The Ising ferromagnet in a field on the triangular lattice, from its Lee–Yang zeros

The infinite triangular lattice has a site at each integer (r₁,r₂). Bonds join sites that differ by (1,0), (0,1) or (1,−1). Relative to all spins up, each bond of unlike spins has weight u = e^(−2βJ) = 2/3, and each down spin z = e^(−2βh) = 1/4. Bound p = lim (ln Z)/N per site.

Bounds, including that on the zeros' angle, are rounded outwards (lower ones down, upper ones up). Gaps come from the printed numbers.

By Lee and Yang all zeros lie at z = e^(iθ), so p is the mean of g(x) = ½ ln(9/16 + (1/4)x) over x = 2 − 2cos θ in [0, 4], and g's derivatives alternate in sign. The cluster expansion p = Σ bₖzᵏ gives cₖ = ⟨cos kθ⟩ = −k bₖ, and then ⟨x⟩ = 2 − 2c₁, ⟨x²⟩ = 6 − 8c₁ + 2c₂, and so on.

A cell has one site of coordination 6, three bonds, two triangles and three four-rings. Expanding the density of down spins on Weitz's tree of self-avoiding walks gives:
b₁ = u⁶, so c₁ = −64/729
b₂ = 3u¹⁰ − (7/2)u¹², so c₂ ≈ −0.05010
b₃ = 2u¹² + 9u¹⁴ − 30u¹⁶ + (58/3)u¹⁸, so c₃ ≈ −0.04096
b₄ = 3u¹⁴ + 12u¹⁶ + 5u¹⁸ − (357/2)u²⁰ + 288u²² − (519/4)u²⁴, so c₄ ≈ −0.03614
b₅ = 6u¹⁶ + 21u¹⁸ + 18u²⁰ − 177u²² − 680u²⁴ + 2637u²⁶ − 2796u²⁸ + (4856/5)u³⁰, so c₅ ≈ −0.03291
b₆ = 14u¹⁸ + 42u²⁰ + 33u²² − 278u²⁴ − 1320u²⁶ − (273/2)u²⁸ + 16807u³⁰ − 34920u³² + 27555u³⁴ − (23390/3)u³⁶, so c₆ ≈ −0.03046
The next cₖ are about −0.0286, −0.0269.

For k = 0, 1, …, the moments mₖ = ⟨xᵏ⟩ begin 1, 1586/729, 3508646/531441, then about 22.1145, 77.6102, 279.878. The means of (4 − x)xᵏ begin 1330/729, 1116130/531441, then about 4.29406, 10.8477, 30.5627. These means, and the rules and series below, use the unrounded cₖ.

A Gauss, Radau or Lobatto rule replaces the spectrum by a few weighted nodes with the same moments up to order K, fixing none, one or both ends of x's range as nodes. The others are the roots of a polynomial that is orthogonal under the weight which vanishes at those ends. The rule integrates a Hermite interpolant of g, whose remainder has one sign, so rules with a node at 0 give lower bounds and the others upper bounds.
K = 1: Lobatto gives (665/1458) g(0) + (793/1458) g(4) ≈ −0.131 + 0.121, so p ≥ −0.010.
   Gauss gives g(1586/729), so p ≤ 0.051.
K = 2: Radau gives 0.2831 g(0) + 0.716914 g(3.03465) ≈ −0.08144 + 0.09983, so p ≥ 0.0183.
   Radau gives 0.64041 g(1.1512) + 0.3596 g(4) ≈ −0.05193 + 0.08024, so p ≤ 0.0284.
K = 3: Lobatto gives 0.1993 g(0) + 0.52531 g(2.0446) + 0.2754 g(4) ≈ −0.05734 + 0.01867 + 0.06145, so p ≥ 0.0227.
   Gauss, from the roots of x² − 4.1472x + 2.4204, gives 0.4628 g(0.7027) + 0.53720 g(3.4445) ≈ −0.0702 + 0.0949, so p ≤ 0.0247.
K = 4: Radau, from the roots of x² − 5.04999x + 5.16010, gives 0.1503 g(0) + 0.41120 g(1.4225) + 0.438499 g(3.62749) ≈ −0.043239 − 0.017563 + 0.084375, so p ≥ 0.02357.
   Radau, from the roots of x² − 3.146764x + 1.268767, gives 0.35823 g(0.47485) + 0.42286 g(2.6719) + 0.2189 g(4) ≈ −0.06876 + 0.04385 + 0.04885, so p ≤ 0.02394.

Gaps are relative to the last row's midpoint, p ≈ 0.0238.
K | p ≥ | p ≤ | gap/p
5 | 0.023729 | 0.023806 | 0.32%
6 | 0.023761 | 0.023778 | 0.071%
7 | 0.0237681 | 0.0237717 | 0.015%
8 | 0.02376960 | 0.02377039 | 0.0033%
These rules and 8 exact moments took 1 s. Up to K = 1 the lower rules don't beat the trivial p ≥ 0. The cluster expansion begins with about 0.02195 + 0.001566 + 0.0002133 + 3.529×10⁻⁵ ≈ 0.02376. Over a range of z, until the bounds grow wide, K = 8 gives:
z | p ≥ | p ≤
1/10 | 0.009044 | 0.009045
1/4 | 0.023769 | 0.023771
1/2 | 0.05256 | 0.05293
3/4 | 0.084 | 0.097

The magnetization is M = ⟨(15/16)/(9/16 + (1/4)x)⟩. That function's derivatives have the opposite signs, so the K = 8 rules swap sides and give 0.948189 ≤ M ≤ 0.948204. The lowest node of the upper rule for p, x = 0.171, proves that zeros come within 0.417 radians of z = 1.